Power iteration with two-sided bounds for the quantum dimer model on an open ladder of five rungs

The bonds ⟨ij⟩ are 1–2, 1–3, 2–4, 3–4, 3–5, 4–6, 5–6, 5–7, 6–8, 7–8, 7–9, 8–10, 9–10. The states are the coverings of all sites by disjoint bonds. Each way of re-pairing two dimers has amplitude −t, and adds v to the energy of the covering that allows it. Enclose the lowest eigenvalue E₀ for
  (a) t = 3; v = −2
  (b) t = 3; v = −4
  (c) t = 2; v = −3
  (d) t = 1; v = −3

Bounds are rounded outwards (lower ones down, upper ones up). Percentages come from the rounded numbers as printed.

(a) No off-diagonal element is positive, so by Perron–Frobenius some ground state is nonnegative and has every symmetry. Up to the site permutations (1 9)(2 10)(3 7)(4 8) and (1 10)(2 9)(3 8)(4 7)(5 6), the amplitudes (with their weights) are ψ₁ on [1–2 3–4 5–6 7–8 9–10] (1), ψ₂ on [1–2 3–4 5–6 7–9 8–10] (2), ψ₃ on [1–2 3–4 5–7 6–8 9–10] (2), ψ₄ on [1–2 3–5 4–6 7–9 8–10] (2), ψ₅ on [1–3 2–4 5–6 7–9 8–10] (1). The weight w counts the configurations that share an amplitude. H is symmetric for the squared norm Σ wψ², and ⟨H⟩ = Σ wψ(Hψ)/Σ wψ². On the amplitudes, H acts as
  (Hψ)₁ = −8ψ₁ − 6ψ₂ − 6ψ₃
  (Hψ)₂ = −3ψ₁ − 6ψ₂ − 3ψ₄ − 3ψ₅
  (Hψ)₃ = −3ψ₁ − 4ψ₃ − 3ψ₄
  (Hψ)₄ = −3ψ₂ − 3ψ₃ − 4ψ₄
  (Hψ)₅ = −6ψ₂ − 4ψ₅

For any positive ψ, E₀ lies between the least and the greatest ratio Hψ/ψ (Collatz–Wielandt), taken entry by entry. A well-chosen constant minus H amplifies the ground state. Apply −3 − H repeatedly, removing common factors. Each row gives valid bounds, rounded outwards, with the first entry that sets each, and the best are kept:
ψ | Hψ | least ratio | greatest ratio
(1, 1, 1, 1, 1) | (−20, −15, −10, −10, −10) | −20.0000 (ψ₁) | −10.0000 (ψ₃)
(17, 12, 7, 7, 7) | (−250, −165, −100, −85, −100) | −14.7059 (ψ₁) | −12.1428 (ψ₄)
(199, 129, 79, 64, 79) | (−2840, −1800, −1105, −880, −1090) | −14.2714 (ψ₁) | −13.7500 (ψ₄)
The last ψ has ⟨H⟩ = (−565160 − 464400 − 174590 − 112640 − 86110)/(39601 + 33282 + 12482 + 8192 + 6241) ≤ −14.0573.

Hence −14.2714 ≤ E₀ ≤ −14.0573, a gap of 3.5% of the trial energy's depth below the best unsymmetrized configuration (at −8). Numerically (uncertified) E₀ ≈ −14.0618, so the lower bound has 98% of the slack.

(b) Now
  (Hψ)₁ = −16ψ₁ − 6ψ₂ − 6ψ₃
  (Hψ)₂ = −3ψ₁ − 12ψ₂ − 3ψ₄ − 3ψ₅
  (Hψ)₃ = −3ψ₁ − 8ψ₃ − 3ψ₄
  (Hψ)₄ = −3ψ₂ − 3ψ₃ − 8ψ₄
  (Hψ)₅ = −6ψ₂ − 8ψ₅

Apply −8 − H repeatedly:
ψ | Hψ | least ratio | greatest ratio
(1, 1, 1, 1, 1) | (−28, −21, −14, −14, −14) | −28.0000 (ψ₁) | −14.0000 (ψ₃)
(20, 13, 6, 6, 6) | (−434, −252, −126, −105, −126) | −21.7000 (ψ₁) | −17.5000 (ψ₄)
(274, 148, 78, 57, 78) | (−5740, −3003, −1617, −1134, −1512) | −20.9490 (ψ₁) | −19.3846 (ψ₅)
The last ψ has ⟨H⟩ = −2961112/143634 ≤ −20.6156.

Hence −20.9490 ≤ E₀ ≤ −20.6156, a gap of 7.2% of the trial energy's depth below the best unsymmetrized configuration (at −16). Numerically E₀ ≈ −20.6385, so the lower bound has 93% of the slack.

(c) Now
  (Hψ)₁ = −12ψ₁ − 4ψ₂ − 4ψ₃
  (Hψ)₂ = −2ψ₁ − 9ψ₂ − 2ψ₄ − 2ψ₅
  (Hψ)₃ = −2ψ₁ − 6ψ₃ − 2ψ₄
  (Hψ)₄ = −2ψ₂ − 2ψ₃ − 6ψ₄
  (Hψ)₅ = −4ψ₂ − 6ψ₅

Apply −6 − H repeatedly:
ψ | Hψ | least ratio | greatest ratio
(1, 1, 1, 1, 1) | (−20, −15, −10, −10, −10) | −20.0000 (ψ₁) | −10.0000 (ψ₃)
(14, 9, 4, 4, 4) | (−220, −125, −60, −50, −60) | −15.7143 (ψ₁) | −12.5000 (ψ₄)
(136, 71, 36, 26, 36) | (−2060, −1035, −540, −370, −500) | −15.1471 (ψ₁) | −13.8888 (ψ₅)
The last ψ has ⟨H⟩ = (−280160 − 146970 − 38880 − 19240 − 18000)/(18496 + 10082 + 2592 + 1352 + 1296) ≤ −14.8811.

Hence −15.1471 ≤ E₀ ≤ −14.8811, a gap of 9.2% of the trial energy's depth below the best unsymmetrized configuration (at −12). Numerically E₀ ≈ −14.9039, so the lower bound has 91% of the slack.

(d) Now
  (Hψ)₁ = −12ψ₁ − 2ψ₂ − 2ψ₃
  (Hψ)₂ = −ψ₁ − 9ψ₂ − ψ₄ − ψ₅
  (Hψ)₃ = −ψ₁ − 6ψ₃ − ψ₄
  (Hψ)₄ = −ψ₂ − ψ₃ − 6ψ₄
  (Hψ)₅ = −2ψ₂ − 6ψ₅

Apply −7 − H repeatedly:
ψ | Hψ | least ratio | greatest ratio
(1, 1, 1, 1, 1) | (−16, −12, −8, −8, −8) | −16.0000 (ψ₁) | −8.0000 (ψ₃)
(9, 5, 1, 1, 1) | (−120, −56, −16, −12, −16) | −16.0000 (ψ₃) | −11.2000 (ψ₂)
(57, 21, 9, 5, 9) | (−744, −260, −116, −60, −96) | −13.0527 (ψ₁) | −10.6666 (ψ₅)
(345, 113, 53, 25, 33) | (−4472, −1420, −688, −316, −424) | −12.9812 (ψ₃) | −12.5663 (ψ₂)
The last ψ has ⟨H⟩ = −1966480/152520 ≤ −12.8932.

Hence −12.9812 ≤ E₀ ≤ −12.8932, a gap of 9.9% of the trial energy's depth below the best unsymmetrized configuration (at −12). Numerically E₀ ≈ −12.8990, so the lower bound has 93% of the slack.